Exact dimer ground states of a spin-1 chain with one dimer and a lone spin per cell

Each cell n ∈ ℤ has spins aₙ, bₙ and cₙ of length 1 (ħ = 1), in that order. With Tₙ = aₙ + bₙ,

H = D + λV, D = Σₙ 0.5 Tₙ², V = Σₙ [cₙ·Tₙ₊₁ + cₙ·Tₙ − aₙ₊₁·Tₙ].

Singlets on these dimers have energy 0. Bracket the range −λ₋ ≤ λ ≤ λ₊ in which no state is lower.

Bounds are rounded outwards (lower ones down, upper ones up), but values after ≈ are rounded to the nearest. Percentages come from the printed bounds.

If C is a spin, or a sum of spins, outside a dimer of total spin T, and has length at most ℓ, then −r T²/2 ≤ C·T ≤ ℓ T²/2, with r = 1 for ℓ = ½ and ℓ + 1 otherwise, the triplet being the worst case. H ≥ 0 as long as each dimer's term in D pays for its terms in λV.

For λ > 0, the terms of V, grouped by dimer, obey (cₙ₋₁ + cₙ)·Tₙ − aₙ₊₁·Tₙ ≥ −(3 + 1) Tₙ²/2, so λ₊ ≥ 1/4. H is also the sum of the translates of

0.14 T₁² + 0.36 T₂² + λ[c₁·T₂ + 0.2 c₁·T₁ + 0.8 c₂·T₂ − a₂·T₁],

which on a₁…c₂ first turns negative at |λ| = 0.2736 for total spin 0, 0.2646 for 1, 0.2981 for 2 and 0.4038 for 3 (and no sooner for any other), so λ₊ ≥ 0.264.

Any state with ⟨λV⟩ < 0 wins once |λ| > ⟨D⟩/|⟨V⟩|. Trial states that gained little or nothing are left out. As a product state that repeats every two cells, couple c₁ + c₂ (spin 2) with b₂ to total spin 1, pointing down, so that, for example, ⟨c₁·b₂⟩ = −3/2, ⟨cᶻ₁⟩ = −3/4 and ⟨bᶻ₂⟩ = 1/2; likewise a₂ + a₃ with b₃, pointing up. Per cell this has ⟨D⟩ = 23/16 and ⟨V⟩ = −97/32, so λ₊ ≤ 46/97 ≈ 0.4742. The best state of a finite run, with singlets and unpolarized lone spins elsewhere, gives λ₊ ≤ 1/3 on c₁…c₂ (total spin 1), 0.3040 on c₁…b₃ (1) and 0.2956 on c₁…c₃ (1). Matrix-product states of bond dimension χ give λ₊ ≤ 0.7397/2.5436 ≤ 0.2909 (χ = 8), 0.6932/2.4194 ≤ 0.2866 (χ = 16) and 0.6938/2.4302 ≤ 0.2855 (χ = 32). The shares printed above for a₁…c₂ are rounded, so its optimized bound below is higher. Sharing each term among its copies in a cluster, equally or optimally, gives these lower bounds on λ₊:

best cluster tried of each length | equal shares | optimized | short of 0.2855 by | time
c₁…a₃ | 0.2499 | 0.2499 | 12% | 0.03 s
a₁…c₂ | 0.215 | 0.265 | 7.2% | 0.08 s
c₁…c₃ | 0.253 | 0.273 | 4.4% | 0.3 s
b₁…c₃ | 0.253 | 0.273 | 4.4% | 3 s

So 0.273 ≤ λ₊ ≤ 0.2855. The lower bound comes from the row c₁…c₃, and the upper from the state with χ = 32, by separate certificates that are not printed.

For λ < 0, the terms of −V, grouped by dimer, obey aₙ₊₁·Tₙ − (cₙ₋₁ + cₙ)·Tₙ ≥ −(2 + 2) Tₙ²/2, so λ₋ ≥ 1/4. H is also the sum of the translates of

(1/3) T₁² + (1/6) T₂² + λ[c₁·T₂ + c₁·T₁ − a₂·T₁],

which on a₁…b₂ first turns negative at |λ| = 1.0000 for total spin 1, 1/3 for 2, 0.4607 for 3 and 0.6813 for 4 (and no sooner for any other), so λ₋ ≥ 1/3.

As a product state that repeats every two cells, couple a₁ + b₂ (spin 2) with a₂ to total spin 1, pointing up, so that, for example, ⟨a₁·a₂⟩ = −3/2, ⟨aᶻ₁⟩ = 3/4 and ⟨aᶻ₂⟩ = −1/2; point b₁, c₁, c₂ up. Per cell this has ⟨D⟩ = 13/8 and ⟨V⟩ = 93/32, so λ₋ ≤ 52/93 ≈ 0.5591. Finite runs give λ₋ ≤ 1/2 on c₁…c₂ (total spin 3), 0.4020 on c₁…b₃ (3) and 0.3850 on c₁…c₃ (4). Matrix-product states give λ₋ ≤ 0.4708/1.2589 ≤ 0.374 (χ = 8) and 0.4616/1.2373 ≤ 0.3731 (χ = 16). Clusters give these lower bounds on λ₋:

best cluster tried of each length | equal shares | optimized | short of 0.3731 by | time
a₁…b₂ | 0.290 | 1/3 | 11% | 0.05 s
a₁…c₂ | 0.322 | 0.333 | 11% | 0.1 s
a₁…a₃ | 0.224 | 0.338 | 9.4% | 0.5 s
a₁…b₃ | 0.267 | 0.353 | 5.4% | 4 s

So 0.353 ≤ λ₋ ≤ 0.3731. The lower bound comes from the row a₁…b₃, and the upper from the state with χ = 16, by separate certificates that are not printed.